Three lower bounds compared for a particle on the 4-sphere

(a) A particle on the unit 4-sphere has H = −∇² + V with V = 4 cos θ − 4 cos³θ (ħ²/2m = 1), where θ is the angle from a pole. E₀ is its lowest energy. Bound E₀ by a solvable potential, by a factorization and by Temple's inequality.
(b) As in (a), with V = 6 cos θ − 4 cos³θ.

Bounds are rounded outwards (lower ones down, upper ones up), and energy variances are rounded up. Gaps, percentages and ratios of misses come from the rounded numbers as printed.

(a) The ground state has no node, so work among functions of θ alone. Here ∇²ψ = ψ″ + 3ψ′ cot θ, with weight sin³θ. With c = cos θ ∈ [−1, 1], V = 4c − 4c³.

Without V, level n is n(n + 3). Since
  V + 8/5 = −4c³ + 4c + 8/5 = (c + 3/5)²(22/5 − 4c) + (2/5)(c + 1/5)² ≥ 0
min–max gives E₀ ≥ −8/5.

For real W(θ), integrating ‖ψ′ + Wψ‖² by parts gives H = A†A + U, with A = d/dθ + W and U = V + div W − W², where div W = W′ + 3W cot θ. As A†A ≥ 0, E₀ ≥ inf U, and a number lies under U if the difference can be written with no negative term. With W = (bc² + a) sin θ, U = b²c⁶ + (2ab − b²)c⁴ + (6b − 4)c³ + (a² − 2ab)c² + (4a − 2b + 4)c − a², and inf U is largest near a = −0.576 and b = 0.666. For W = (16c²/25 − 14/25) sin θ,
  div W = 96c³/25 − 88c/25 and W² = −256c⁶/625 + 704c⁴/625 − 644c²/625 + 196/625
  U = 256c⁶/625 − 704c⁴/625 − 4c³/25 + 644c²/625 + 12c/25 − 196/625
  U + 3/8 = (c + 1/4)²[(c + 1)[(1 − c)[(c + 1)(384/625 − 256c/625) + 16/625] + 108/625] + 59/625] + (7c/2500 + 47/10000) ≥ 0
so E₀ ≥ −3/8 = −0.375.

Let E₁ be the next level in this sector. Without V, level n is n(n + 3). Since
  V + 8/5 = −4c³ + 4c + 8/5 = (c + 3/5)²(22/5 − 4c) + (2/5)(c + 1/5)² ≥ 0
min–max gives E₁ ≥ 4 − 8/5 = 12/5. If E₁ ≥ ρ, then (H − E₀)(H − ρ) ≥ 0, so a state of mean energy η < ρ and variance σ² gives Temple's bounds η − σ²/(ρ − η) ≤ E₀ ≤ η.

For ψ = 1 − c/2, Hψ = 2c⁴ − 4c³ − 2c² + 2c. Averaging over the normalized measure, ⟨cⁿ⁺²⟩/⟨cⁿ⟩ = (n + 1)/(n + 5) and odd moments vanish, so ⟨c²⟩ = 1/5, ⟨c⁴⟩ = 3/35, ⟨c⁶⟩ = 1/21 and ⟨c⁸⟩ = 1/33. Then
  ‖ψ‖² = ⟨c²/4 − c + 1⟩ = 1/20 + 1 = 21/20
  (ψ, Hψ) = ⟨−c⁵ + 4c⁴ − 3c³ − 3c² + 2c⟩ = 12/35 − 3/5 = −9/35
  ‖Hψ‖² = ⟨4c⁸ − 16c⁷ + 8c⁶ + 24c⁵ − 12c⁴ − 8c³ + 4c²⟩ = 4/33 + 8/21 − 36/35 + 4/5 = 316/1155
so η = (−9/35)/(21/20) = −12/49 and σ² = (316/1155)/(21/20) − (12/49)² < 0.201. Thus E₀ ≥ −12/49 − 0.201/(12/5 + 12/49) > −0.321.

So −0.321 ≤ E₀ ≤ −0.244, a gap of 6.0% of the zero-point energy (1.28). Numerically (uncertified) E₀ ≈ −0.2574. On the same scale the lower bounds −1.600, −0.375 and −0.321 miss it by 105%, 9.2% and 5.0%, and the upper by 1.0%. Here Temple's inequality comes 0.1176/0.0636 ≈ 1.8 times closer than the factorization.

(b) With c = cos θ ∈ [−1, 1], V = 6c − 4c³.

Without V, level n is n(n + 3). Since
  V + 17/6 = −4c³ + 6c + 17/6 = (c + 7/10)²(197/40 − 4c) + (27/40)(c + 71/90)² ≥ 0
min–max gives E₀ ≥ −17/6.

With W = (kc² + bc + a) sin θ, U = k²c⁶ + 2bkc⁵ + (2ak + b² − k²)c⁴ + (2ab − 2bk + 6k − 4)c³ + (a² − 2ak − b² + 5b)c² + (−2ab + 4a − 2k + 6)c − a² − b, and inf U is largest near a = −1.01, b = −0.218 and k = 0.513. For W = (c²/2 − 17c/80 − 1) sin θ,
  div W = 3c³ − 17c²/16 − 5c + 17/80 and W² = −c⁶/4 + 17c⁵/80 + 7711c⁴/6400 − 51c³/80 − 12511c²/6400 + 17c/40 + 1
  U = c⁶/4 − 17c⁵/80 − 7711c⁴/6400 − 29c³/80 + 5711c²/6400 + 23c/40 − 63/80
  U + 89/100 = (c + 3/8)²[(1 − c)[(c + 1)[(c + 1)(13/20 − c/4) + 1/25] + 1/800] + 19/6400] + c²/32 + (1997/409600 − 89c/51200) ≥ 0
so E₀ ≥ −89/100 = −0.89.

Without V, level n is n(n + 3). Since
  V + 17/6 = −4c³ + 6c + 17/6 = (c + 7/10)²(197/40 − 4c) + (27/40)(c + 71/90)² ≥ 0
min–max gives E₁ ≥ 4 − 17/6 = 7/6.

For ψ = 1 − c + c²/3, (H + 1)ψ = −4c⁵/3 + 4c⁴ − 2c³ − 7c²/3 + c + 1/3. Averaging over the normalized measure, ⟨cⁿ⁺²⟩/⟨cⁿ⟩ = (n + 1)/(n + 5) and odd moments vanish, so ⟨c²⟩ = 1/5, ⟨c⁴⟩ = 3/35, ⟨c⁶⟩ = 1/21, ⟨c⁸⟩ = 1/33 and ⟨c¹⁰⟩ = 3/143. Then
  ‖ψ‖² = ⟨c⁴/9 − 2c³/3 + 5c²/3 − 2c + 1⟩ = 1/105 + 1/3 + 1 = 47/35
  (ψ, (H + 1)ψ) = ⟨−4c⁷/9 + 8c⁶/3 − 6c⁵ + 47c⁴/9 + 2c³/3 − 29c²/9 + 2c/3 + 1/3⟩ = 8/63 + 47/105 − 29/45 + 1/3 = 83/315
  ‖(H + 1)ψ‖² = ⟨16c¹⁰/9 − 32c⁹/3 + 64c⁸/3 − 88c⁷/9 − 52c⁶/3 + 148c⁵/9 + 37c⁴/9 − 6c³ − 5c²/9 + 2c/3 + 1/9⟩ = 16/429 + 64/99 − 52/63 + 37/105 − 1/9 + 1/9 = 863/4095
so η = −1 + (83/315)/(47/35) = −340/423 and σ² = (863/4095)/(47/35) − (83/423)² < 0.119. Thus E₀ ≥ −340/423 − 0.119/(7/6 + 340/423) > −0.8642.

So −0.8642 ≤ E₀ ≤ −0.8037, a gap of 3.0% of the zero-point energy (2.02). Numerically (uncertified) E₀ ≈ −0.81019. On the same scale the lower bounds −2.8334, −0.8900 and −0.8642 miss it by 100%, 4.0% and 2.7%, and the upper by 0.32%. Here Temple's inequality comes 0.07981/0.05401 ≈ 1.5 times closer than the factorization.